The saturation field of the spin-(½, ½, 1) Heisenberg diamond chain with bonds between its nodes

Each cell n ∈ ℤ has spins aₙ, bₙ and cₙ of lengths ½, ½ and 1 (ħ = 1), and

H = H₀ − h Sᶻ_total, with H₀ = Σₙ [aₙ·bₙ + aₙ·cₙ + bₙ·aₙ₊₁ + cₙ·aₙ₊₁ + 0.5 bₙ·cₙ − aₙ·aₙ₊₁].

Bracket h_sat, the least h at which the polarized state is a ground state.

Upper bounds are rounded up, after adding a tiny safety margin.

The polarized state has ⟨H₀⟩ = 2 × 1/4 + 2 × 1/2 + 0.5 × 1/2 − 1/4 = 1.5 per cell. A magnon (one spin lowered by a step) of momentum k costs an eigenvalue of h + T, where the Hermitian matrix T has

T_aa = −2 − cos k, T_bb = −1.5, T_cc = −1.25, T_ab = 0.5 (1 + e^(−ik)), T_ac = 0.5√2 (1 + e^(−ik)), T_bc = 0.25√2.

With u = cos k, det(h + T) = (h − 1.75)(h² − uh − 3h − 0.5u + 0.5). This is h(h − 4)(h − 1.75) at k = 0 and (h − 1)²(h − 1.75) at k = π. Over all k, the largest root in h occurs at k = 0. Below it a magnon lowers the energy, so h_sat ≥ h₁ = 4, where det(h + T) = −10.125(u − 1).

For each spin let ν = s − Sᶻ and β = S⁺/√(2s). Then, summing the quadratic form over sites, H = const + β†(h + T)β + V, with

V = Σₙ [ν(aₙ)ν(bₙ) + ν(aₙ)ν(cₙ) + ν(bₙ)ν(aₙ₊₁) + ν(cₙ)ν(aₙ₊₁) + 0.5 ν(bₙ)ν(cₙ) − ν(aₙ)ν(aₙ₊₁) + (h − 1.25) ν(cₙ)(ν(cₙ) − 1)/2].

At h = 4, with |A|² = A†A, β†(h + T)β = Σₙ [(1/40) |2a⁺ₙ + 10b⁺ₙ + c⁺ₙ + 2a⁺ₙ₊₁|² + (3/20) |a⁺ₙ + 3c⁺ₙ + a⁺ₙ₊₁|² + (3/4) |a⁺ₙ − a⁺ₙ₊₁|²]. Magnons attract through ν(aₙ)ν(aₙ₊₁), so h₁ might not suffice.

From above, H is the sum of the translates of

K = a₁·b₁ + a₁·c₁ + b₁·a₂ + c₁·a₂ + (1/2) b₁·c₁ − a₁·a₂ − h[(1/2) (aᶻ₁ + aᶻ₂) + bᶻ₁ + cᶻ₁],

whose polarized state lies below all its states with 1, 2, 3 and 4 magnons beyond h ≈ 4.00000, 3.457, 1.600 and 0.762 respectively (no larger number needs more than the highest of these), so h_sat ≤ 4.00001.

So 4 ≤ h_sat ≤ 4.00001, which is within 0.00001 of h₁.

With coupling g on aₙ·aₙ₊₁, the cluster c₁…b₃ confirms each h₁ as h_sat to 0.00001:

g | h₁ | reached at
each of −0.25, −0.5, −1.5, −2 and −3 | 4 | k = 0